Building the Kantorovich potential of five electrons on 7 sites of a diamond lattice

A finite lattice model has five electrons, at most two per site. With coordinates in units of 1/√3, the sites are A (1,0,0), B (0,1,1), C (2,3,1), D (1,2,2), E (0,3,3), F (1,4,4), G (2,3,5). The Coulomb pair energy 60/r is rounded to w = 60, 37, 31, 26, 24, 21, 18, 18 at squared distances r² = 1, 8/3, 11/3, 16/3, 19/3, 8, 32/3, 35/3. A pair on one site has w = 90. The mean occupations are ρ = A 0.8, B 1, C 0.4, D 0.45, E 1.25, F 0.35, G 0.75. A plan is a mixture of configurations (lists of occupied sites) with these means, and V is the least mean repulsion of any plan. No quantum state with these occupations has less.

The pair energies are
   A  B  C  D  E  F  G
A 90 60 31 37 24 18 18
B    90 37 60 37 24 21
C       90 60 37 31 26
D          90 60 37 31
E             90 60 37
F                90 60
G                   90

Given any potential u on the sites, call a configuration's repulsion minus its sum of u its net energy. If c is the lowest of the 266 net energies, averaging gives V ≥ c + Σ u_i ρ_i. Start from the Hartree potential Σ_j w_ij ρ_j, rounded: u = A 211, B 250, C 201, D 265, E 259, F 219, G 195. The lowest is ABDEG, with c = 385 − 211 − 250 − 265 − 259 − 195 = −795, so V ≥ −795 + 1165.1 = 370.1.

If every lowest configuration has at most k electrons in a set S, but ρ(S) > k, raising u on S by δ gains δ(ρ(S) − k), until a fuller configuration ties. Each step scans many sets for an S with a large gain. It lists the configurations that are lowest, then one that ties with them soonest and its present net energy.
1. S = CEF has ρ = 2 but gets 1 from ABDEG. ABEEG has 2 there, at 385 − 211 − 250 − 259 − 259 − 195 = −789, so δ = 6. Now u = (211, 250, 207, 265, 265, 225, 195), c = −801, V ≥ 376.1.
2. S = CDEFG has ρ = 3.2 but gets 3 from ABDEG, ABEEG. BCEEG has 4 there, at 396 − 250 − 207 − 265 − 265 − 195 = −786, so δ = 15. Now u = (211, 250, 222, 280, 280, 240, 210), c = −846, V ≥ 379.1.
3. S = BFG has ρ = 2.1 but gets 2 from ABDEG, ABEEG, BCEEG. BDEFG has 3 there, at 427 − 250 − 280 − 280 − 240 − 210 = −833, so δ = 13. Now u = (211, 263, 222, 280, 280, 253, 223), c = −872, V ≥ 380.4.
4. S = ACF has ρ = 1.55 but gets 1 from ABDEG, ABEEG, BCEEG, BDEFG. ABCEF has 3 there, at 359 − 211 − 263 − 222 − 280 − 253 = −870, so δ = 2/2 = 1. Now u = (212, 263, 223, 280, 280, 254, 223), c = −873, V ≥ 380.95.

The lowest configurations can now be mixed into ρ, and such a plan attains the bound:
probability | configuration | repulsion | sum of u
0.35 | ABDEG | 60 + 37 + 24 + 18 + 60 + 37 + 21 + 60 + 31 + 37 = 385 | 1258
0.25 | ABCEF | 60 + 31 + 24 + 18 + 37 + 37 + 24 + 37 + 31 + 60 = 359 | 1232
0.15 | ABEEG | 60 + 24 + 24 + 18 + 37 + 37 + 21 + 90 + 37 + 37 = 385 | 1258
0.1 | BCEEG | 37 + 37 + 37 + 21 + 37 + 37 + 26 + 90 + 37 + 37 = 396 | 1269
0.1 | BDEFG | 60 + 37 + 24 + 21 + 60 + 37 + 31 + 60 + 37 + 60 = 427 | 1300
0.05 | ABCEG | 60 + 31 + 24 + 18 + 37 + 37 + 21 + 37 + 26 + 37 = 328 | 1201
Hence V = 0.35·385 + 0.25·359 + 0.15·385 + 0.1·396 + 0.1·427 + 0.05·328 = 380.95, which is 201.75 below the mean field, ½Σ_ij w_ij ρ_i ρ_j ≈ 582.7. Relative to that 201.75, the gap was 5.4% initially, 2.4% after step 1, 0.92% after step 2 and 0.27% after step 3.

Since c doesn't depend on ρ, the same u is a tangent bound for every other density:
charge moved | tangent bound | exact | an optimal plan
0.15 from B to C | 380.95 − 0.15·40 = 374.95 | 376.35 | 0.3 ABDEG + 0.25 ABCEF + 0.2 BCEEG + 0.1 ADEFG + 0.05 ABCEG + 0.05 ABEEG + 0.05 ACDEG
0.2 from D to A | 380.95 − 0.2·68 = 367.35 | 367.35 | 0.25 ABCEF + 0.25 ABDEG + 0.25 ABEEG + 0.15 ABCEG + 0.1 ABEFG
0.3 from C to A | 380.95 − 0.3·11 = 377.65 | 384.4 | 0.4 ABDEG + 0.25 ABEEG + 0.1 AABEF + 0.1 ABCEF + 0.1 ABEFG + 0.05 ABDEF
0.6 from E to A | 380.95 − 0.6·68 = 340.15 | 374.9 | 0.4 ABCEG + 0.25 AABDF + 0.15 AABEG + 0.1 ABDEG + 0.1 ABDFG